A quantum dot of 18 unit cubes in three layers

Layer 1:
· A · · ·
· · · · ·
· · · B ·
· C · · ·
· · · · ·

Layer 2:
· D · · ·
· E F G ·
H I J K ·
L M N O P
Q · · · ·

Layer 3:
· · · · ·
· · · · ·
· · · · ·
· · · R ·
· · · · ·

Layers are stacked along z, with x to the right and y up the page. Bound the lowest eigenvalue λ of the continuum −∇² in the union of A to R, with ψ = 0 on its surface. Then bound the probabilities of some well-occupied cubes.

Bounds, including those on probabilities, are rounded outwards (lower ones down, upper ones up). Gaps and the probabilities' ranges come from the printed bounds.

Enlarging the dot lowers λ, so the enclosing 5×5×3 box gives λ ≥ π²(1/25 + 1/25 + 1/9) ≥ 1.886. The ball of the same volume 18, with a radius just under 1.6258, lies lower too (Faber–Krahn), so λ ≥ π²/1.6258² ≥ 3.733. Along a wall-to-wall chord of length ℓ, the kinetic energy is at least π²/ℓ² per unit probability. Summed over the axis-parallel chords through a point, 1/ℓ² is 1/25 + 1/16 + 1/4 = 141/400 in M; 1/25 + 1/9 + 1/4 = 361/900 in O; 1/16 + 1/9 + 1/4 = 61/144 in K; 1/16 + 1/16 + 1 = 9/8 in I; 1/25 + 1/9 + 1 = 259/225 in L and N; 1/16 + 1/9 + 1 = 169/144 in E, H and J; and no less in A, B, C, D, F, G, P, Q and R. So λ ≥ 141π²/400 ≥ 3.479.

A plane section, which costs at least its own lowest level (certified separately), can replace two of the chords. Each cube then pays for its section and for the chord normal to it.

normal | sections and their lower bounds | a cheapest cube | λ ≥
x | BGKOR 7.68; ACDEIM 9.15; FJN, HLQ 10.96; P 19.73 | O: 7.68 + π²/25 | 8.07
y | CLMNOPR 7.81; BHIJK 9.31; EFG 10.96; AD 12.33; Q 19.73 | M: 7.81 + π²/16 | 8.42
z | DEFGHIJKLMNOPQ 1.90; A, B, C, R 19.73 | D: 1.90 + π²/4 | 4.36

The inscribed 3×3×1 box EFGIJKMNO gives λ ≤ 11π²/9 ≤ 12.07. A better trial state mixes the normalized ground states of four boxes, each extended by zero: u₁ on EFGIJKMNO (3×3×1, level 12.07), u₂ on HIJKLMNO (4×2×1, level 12.96), u₃ on BK (1×1×2, level 22.21) and u₄ on CM (1×1×2, level 22.21). Where they overlap, (∫uᵢuⱼ, ∫∇uᵢ·∇uⱼ) is (0.722, 8.37) for u₁u₂; (0.153, 0.718) for u₁u₃; (0.0769, 0.359) for u₁u₄; (0.0864, 0.481) for u₂u₃; (0.208, 1.16) for u₂u₄. These are rounded to the safe side, and ψ = 10u₁ + 3u₂ + u₃ + u₄ has ∫ψ² ≥ 160.6844 and ∫|∇ψ|² ≤ 1901.646, so λ ≤ 11.84.

Hersch's method gives each shared face its own number p, and adds p∫ψ² over that face to the energy on one side and −p∫ψ² on the other, which changes nothing in total. Each cube then separates into intervals with these Robin coefficients at their ends (∞ at walls), and λ is at least the lowest cube's level. The table gives each interval's two coefficients and its ground state, with rounded constants and coordinates measured within the cube, and adds up the exact levels, each rounded down.

cube | x ends: ground state | y | z | level ≥
A | (∞, ∞): sin(πx) | (∞, ∞): sin(πy) | (∞, −3): sinh(2.98z) | 9.86 + 9.86 − 8.91 = 10.81
B | (∞, ∞): sin(πx) | (∞, ∞): sin(πy) | (∞, −3): sinh(2.98z) | 9.86 + 9.86 − 8.91 = 10.81
C | (∞, ∞): sin(πx) | (∞, ∞): sin(πy) | (∞, −3): sinh(2.98z) | 9.86 + 9.86 − 8.91 = 10.81
D | (∞, ∞): sin(πx) | (−2.3, ∞): sinh(2.25(1−y)) | (3, ∞): sin(2.46(1−z)) | 9.86 − 5.06 + 6.03 = 10.83
E | (∞, −0.4): sin(1.26x) | (−1, 2.3): sinh(0.841(1−y) + 0.38) | (∞, ∞): sin(πz) | 1.59 − 0.71 + 9.86 = 10.74
F | (0.4, 0): cos(0.593(1−x)) | (−0.9, ∞): sin(0.542(1−y)) | (∞, ∞): sin(πz) | 0.35 + 0.29 + 9.86 = 10.50
G | (0, ∞): cos(πx/2) | (−1.5, ∞): sinh(1.29(1−y)) | (∞, ∞): sin(πz) | 2.46 − 1.66 + 9.86 = 10.66
H | (∞, −1.4): sinh(1.14x) | (−0.2, ∞): sin(1.43(1−y)) | (∞, ∞): sin(πz) | −1.31 + 2.05 + 9.86 = 10.60
I | (1.4, −0.3): sin(0.702x + 0.46) | (−0.4, 1): sin(0.408(1−y) + 0.39) | (∞, ∞): sin(πz) | 0.49 + 0.16 + 9.86 = 10.51
J | (0.3, −0.5): cosh(0.612x + 0.54) | (0.3, 0.9): cos(1.01y − 0.29) | (∞, ∞): sin(πz) | −0.38 + 1.02 + 9.86 = 10.50
K | (0.5, ∞): sin(1.84(1−x)) | (0.1, 1.5): cos(1.05y − 0.095) | (3, ∞): sin(2.46(1−z)) | 3.37 + 1.10 + 6.03 = 10.50
L | (∞, −1.3): sinh(0.978x) | (3, 0.2): sin(1.31y + 0.41) | (∞, ∞): sin(πz) | −0.96 + 1.71 + 9.86 = 10.61
M | (1.3, 0.4): cos(1.17x − 0.84) | (∞, 0.4): sin(1.79y) | (3, ∞): sin(2.46(1−z)) | 1.36 + 3.20 + 6.03 = 10.59
N | (−0.4, −0.6): cosh(1.05x − 0.40) | (∞, −0.3): sin(1.35y) | (∞, ∞): sin(πz) | −1.11 + 1.82 + 9.86 = 10.57
O | (0.6, 3): sin(1.49(1−x) + 0.46) | (∞, −0.1): sin(1.50y) | (∞, 3): sin(2.46z) | 2.22 + 2.26 + 6.03 = 10.51
P | (−3, ∞): sinh(2.98(1−x)) | (∞, ∞): sin(πy) | (∞, ∞): sin(πz) | −8.91 + 9.86 + 9.86 = 10.81
Q | (∞, ∞): sin(πx) | (∞, −3): sinh(2.98y) | (∞, ∞): sin(πz) | 9.86 − 8.91 + 9.86 = 10.81
R | (∞, ∞): sin(πx) | (∞, ∞): sin(πy) | (−3, ∞): sinh(2.98(1−z)) | 9.86 + 9.86 − 8.91 = 10.81

Hence λ ≥ 10.50, set by F, J and K, which beats the planes' 8.42. Subdividing tightens this. Each row below uses the optimal p on its grid for the lower bound, and Rayleigh–Ritz with piecewise triquadratic functions for the upper one. Graded parts grow as 1:3:5 from both ends.

parts per side | numbers p | functions | lower | upper | gap/upper | time
1 | 22 | 45 | 10.56 | 11.50 | 8.2% | 7 ms
2 equal | 304 | 699 | 10.78 | 11.35 | 5.0% | 30 ms
4 equal | 2944 | 7287 | 11.00 | 11.26 | 2.3% | 0.5 s
4 graded | 2944 | 7287 | 11.07 | 11.25 | 1.6% | 0.5 s
6 graded | 10512 | 26675 | 11.145 | 11.225 | 0.71% | 4.3 s

Add a potential ±v where the ground state has probability P. As a trial state it gives λ(±v) ≤ λ ± vP, so with λ ≤ 11.225, Hersch's lower bounds on λ(+v) and λ(−v) confine P.

place | v | λ(+v) ≥ | λ(−v) ≥ | proved range of P | best trial state
J | 2 | 11.501 | 10.495 | 13.8% to 36.5% | 25.9%
K | 2 | 11.309 | 10.615 | 4.2% to 30.5% | 15.0%
I | 2 | 11.270 | 10.712 | 2.2% to 25.7% | 14.1%